Three polarized electrons on a sphere around a monopole

Three polarized electrons move on a continuous sphere of radius R = 5 bohr, pierced evenly by nine flux quanta (all Landau levels, no Zeeman term). In units of R and ħ²/mR², and with kinetic momenta π, H = Σ½πᵢ² + ΣV over three pairs, with V = 5/r along the chord r. E is the lowest level with L = 3/2.

Bounds are rounded outwards (lower ones down, upper ones up). Gaps come from the printed numbers.

Shells l = 9/2, 11/2, 13/2, 15/2, … have energies 2.25, 7.75, 14.25, 21.75, … This symmetry first occurs in the configuration (9/2)³, and has 1, 2, 2, 2, 1, 4, 2, … multiplets at kinetic energies 6.75, 12.25, 17.75, 18.75, 23.25, 24.25, 26.25, … So r ≤ 2 gives E ≥ 6.75 + 3 × 2.5 = 14.25.

In Legendre polynomials 1/r = ΣPₖ and r = 4/3 − (4/5)P₁ − (4/21)P₂ − (4/45)P₃ − (4/77)P₄ − … By exchange symmetry and angular momentum J, that state and the first of some other symmetries have these numbers of pairs.
pair | J | ⟨1/r⟩ = ⟨P₀⟩ + ⟨P₁⟩ + … | ⟨r⟩ | L = 3/2 | L = 5/2 | L = 7/2 | L = 11/2
(9/2)², antisymmetric | 2 | 1 − 87/121 + 43/121 − 161/1573 + 3/1573 + … = 1932/3553 | 1.84954 | 0 | 5/6 | 52/33 | 17/33
(9/2)², antisymmetric | 4 | 1 − 59/121 + 1/121 + 2429/20449 − 1051/20449 + … ≈ 0.592322 | 1.71384 | 24/11 | 13/22 | 60/143 | 170/143
(9/2)², antisymmetric | 6 | 1 − 15/121 − 32/121 + 1120/20449 + 984/20449 + … ≈ 0.704361 | 1.47580 | 9/11 | 52/33 | 1/165 | 56/165
(9/2)², antisymmetric | 8 | 1 + 45/121 − 12/121 − 2940/20449 − 1116/20449 + … ≈ 1.06345 | 1.07068 | 0 | 0 | 714/715 | 684/715
For L = 3/2, first order is 6.75 + 5 × (1.29234 + 0.57630), so E ≤ 16.094. Bazley's V ≥ Π(ΠV⁻¹Π)⁻¹Π, with Π projecting on this configuration, puts 1/⟨r⟩ for ⟨1/r⟩, giving 6.75 + 5 × (1.27306 + 0.55440) ≈ 15.887, but the untouched levels start at 12.25, so only that much is proved.

Projecting V + c on all products under a kinetic cut leaves the others above cut − 3c. For example 1/(V + 12) ≈ 0.0613 − 0.0125P₁ − 0.00835P₂ − 0.00599P₃ − … Against Rayleigh–Ritz there, relative to the Coulomb shift 9.30:
cut | multiplets | c | lower | upper | gap | time
18.75 | 5 | 0.8 | 16.046 | 16.059 | 0.14% | 60 ms
26.25 | 12 | 3.3 | 16.0522 | 16.0542 | 0.022% | 0.12 s
38.25 | 27 | 7.3 | 16.05324 | 16.05373 | 0.0053% | 0.49 s
52.25 | 56 | 12 | 16.053491 | 16.053582 | 0.00098% | 19 s (with set-up for all rows)
At the last cut c = 0 would give 16.053329. Altogether 16.053491 ≤ E ≤ 16.053582. In the trial state's main configurations, the projected (and trial) state has weight 0.995 (0.995) in (9/2)³, 0.003 (0.003) in (9/2)²(11/2) and 0.001 (0.001) in (9/2)(11/2)², and its pairs average P₁ ≈ −0.398 (−0.398), P₂ ≈ −0.073 (−0.073) and P₃ ≈ 0.120 (0.120).

The same method encloses those other symmetries' lowest levels.
symmetry | first in | first order | lowest level | against E
L = 5/2 | (9/2)³ | 6.75 + 5 × (0.45314 + 0.35001 + 1.10990) ≈ 16.315 | [16.25134, 16.25169] | 0.197758 to 0.198199 above
L = 7/2 | (9/2)³ | 6.75 + 5 × (0.85684 + 0.24853 + 0.00427 + 1.06196) ≈ 17.608 | [17.1495, 17.1547] | 1.095918 to 1.101209 above
L = 11/2 | (9/2)³ | 6.75 + 5 × (0.28012 + 0.70416 + 0.23906 + 1.01734) ≈ 17.953 | [17.4719, 17.4767] | 1.418318 to 1.423209 above